Ground-space overlaps and the gap of a 5-state chain with a matrix-product ground state

On an infinite chain with the states |0⟩, |1⟩, |2⟩, |3⟩, |4⟩, Ω has amplitudes ⋯A(s₁)A(s₂)⋯, where
A(0) = [[1,0,0], [0,−2,0], [0,0,2]]
A(1) = [[1,0,0], [0,1,0], [0,0,1]]
A(2) = [[0,0,1], [−2,0,0], [0,1,0]]
A(3) = [[0,1,0], [0,0,−2], [−1,0,0]]
A(4) = [[2,0,0], [0,−2,0], [0,0,−1]]
In H = Σhᵢ, each h projects 2 adjacent sites on the kernel of their density matrix in Ω. Bound the bulk gap Δ.

All bounds are rounded outwards (lower ones down, upper ones up). Percentages come from the printed bounds.

The entries of A(s₁)A(s₂) give the 2-site states that occur in Ω:
(1,1): |00⟩ + |01⟩ + 2|04⟩ + |10⟩ + |11⟩ + 2|14⟩ − |23⟩ − 2|32⟩ + 2|40⟩ + 2|41⟩ + 4|44⟩
(1,2): |03⟩ + |13⟩ + |22⟩ − 2|30⟩ + |31⟩ − 2|34⟩ + 2|43⟩
(1,3): |02⟩ + |12⟩ + 2|20⟩ + |21⟩ − |24⟩ − 2|33⟩ + 2|42⟩
(2,1): 4|02⟩ − 2|12⟩ − 2|20⟩ − 2|21⟩ − 4|24⟩ + 2|33⟩ + 4|42⟩
(2,2): 4|00⟩ − 2|01⟩ + 4|04⟩ − 2|10⟩ + |11⟩ − 2|14⟩ − 2|23⟩ − 2|32⟩ + 4|40⟩ − 2|41⟩ + 4|44⟩
(2,3): 4|03⟩ − 2|13⟩ − 2|22⟩ − 4|30⟩ − 2|31⟩ + 2|34⟩ + 4|43⟩
(3,1): −2|03⟩ − |13⟩ − 2|22⟩ − |30⟩ − |31⟩ − 2|34⟩ + |43⟩
(3,2): 2|02⟩ + |12⟩ − 2|20⟩ + |21⟩ − 2|24⟩ − |33⟩ − |42⟩
(3,3): 4|00⟩ + 2|01⟩ − 2|04⟩ + 2|10⟩ + |11⟩ − |14⟩ − 2|23⟩ − |32⟩ − 2|40⟩ − |41⟩ + |44⟩
They span 9 of 25 dimensions. Products of length 2 span all 3×3 matrices and 3 sites have exactly 9 zero-energy states. So on any longer stretch those differ only by their end indices, and Ω is the infinite chain's only one.

Lower bounds. Let εₘ be the least nonzero level of m consecutive terms with open ends. Terms more than 1 apart commute, so their products are ≥ 0, and ‖h‖ ≤ 1. Squaring the block and adding its translates, as Knabe did, then gives Δ ≥ (mεₘ − 1)/(m − 1), which no length below makes positive. A semidefinite program also finds a γ for which H² − γH splits into positive m-term pieces and positive distant products, so Δ ≥ γ.
m | largest matrix | εₘ ≥ | unknowns in the program | γ | seconds
2 | 47 | 0.1641 | 56 | fails (≈ −0.55) | 0.08
3 | 219 | 0.1535 | 2322 | 0.0384 | 6

The transfer map E(X) = ΣA(s)XA(s)ᵀ is [[6,1,1], [4,9,4], [1,1,6]] on X₁₁,X₂₂,X₃₃ and [[−5,−2,−2], [−2,−1,2], [−1,1,1]] on X₁₂,X₂₃,X₃₁ (likewise transposed). From (x − 5)²(x − 11)(x³ + 5x² − 9x − 21)² = 0 its top eigenvalue is λ = 11, with left eigenvector L = diag(1, 1, 1) and right R = diag(1, 4, 1). The next in modulus is −5.92, so the correlation length is 1.61.

Inner products of n-site ground states are entries of Eⁿ, here block by block:
E²: [[41,16,16], [64,89,64], [16,16,41]]; [[31,10,4], [10,7,4], [2,2,5]]
E³: [[326,201,201], [804,929,804], [201,201,326]]; [[−179,−68,−38], [−68,−23,−2], [−19,−1,5]]
They fix δ = ‖G_XY G_YZ − G_XYZ‖, where G projects on the zero-energy states of adjacent stretches X, Y, Z. Following Fannes, Nachtergaele and Werner, cover the chain by blocks XY of m terms, s = |X| = |Z| sites apart. Each is at least εₘ(1 − G), and those projectors add up to an operator with gap at least 1 − 2δ. Averaging over the s placements gives Δ ≥ (s/m)εₘ(1 − 2δ):
2+1+2 sites: δ ≤ 0.676, no bound
2+2+2 sites: δ ≤ 0.361, Δ ≥ (2/3)·0.1535·0.278 ≥ 0.0284
Nachtergaele's martingale method instead sorts an excitation by the leftmost site Z at which it leaves the ground space. If YZ has n sites and m terms, X is infinite and δ√n < 1, then Δ ≥ εₘ(1 − δ√n)²/m:
∞+2+1 sites: δ ≤ 0.319, δ√3 ≤ 0.553, Δ ≥ 0.1641·0.447²/2 ≥ 0.0163
∞+3+1 sites: δ ≤ 0.177, δ√4 ≤ 0.354, Δ ≥ 0.1535·0.646²/3 ≥ 0.0213

One site has density matrix [[21,−5,0,0,16], [−5,6,0,0,−7], [0,0,9,0,0], [0,0,0,9,0], [16,−7,0,0,21]]/66. A single mode Σₓe^(ikx)(Oₓ − ⟨O⟩)Ω is orthogonal to Ω, so Δ is at most its energy f/S, where f and S are the Fourier sums over all x of ⟨O₀†HOₓ⟩ and of the connected Cₓ = ⟨O₀†Oₓ⟩. Cₓ and S come from unrounded values. The 9 best distinct bounds from the |s⟩⟨t|, with k the best multiple of π/2 or π/3 for each O:
O | ⟨O⟩ | C₀, C₁, C₂ | f | k | S | Δ ≤
|0⟩⟨1| | −5/66 | 371/4356, 101/4356, 0.0105 | 0.1028 + 0.01326 cos k | 0 | 556/3267 | 0.682
|0⟩⟨2| | 0 | 3/22, −1/33, 58/3993 | 0.15286 − 0.017037 cos k | π | 0.25945 | 0.655
|2⟩⟨0| | 0 | 7/22, −1/33, 58/3993 | 0.290 + 0.0327 cos k | π | 0.441 | 0.584
|2⟩⟨1| | 0 | 1/11, 3/242, 3/2662 | 0.08549 + 0.02914 cos k | π | 119/1782 | 0.844
|2⟩⟨2| | 3/22 | 57/484, −1/484, −5/5324 | 0.146 − 0.0538 cos k | 0 | 40/363 | 0.837
|2⟩⟨4| | 0 | 7/22, −5/363, 64/3993 | 0.2826 + 0.05522 cos k | π | 203/486 | 0.545
|4⟩⟨0| | 8/33 | 565/2178, 4/99, 20/1089 | 0.3381 − 0.03331 cos k | 0 | 0.4076 | 0.748
|4⟩⟨1| | −7/66 | 347/4356, 7/396, 35/4356 | 0.0949 + 0.00597 cos k | 0 | 472/3267 | 0.699
|4⟩⟨2| | 0 | 3/22, −5/363, 64/3993 | 0.1440 + 0.03147 cos k | π | 0.2359 | 0.478
Optimizing a plane wave of one tensor that replaces the A's on 1, 2, 3 sites (36, 180, 900 parameters, 6 s) gives Δ ≤ 0.119, 0.109, 0.108 at k = π.

So 0.0384 ≤ Δ ≤ 0.108, a width of 64% of the upper bound. Overlapping blocks reach 26% of the upper bound, and the martingale method 20%.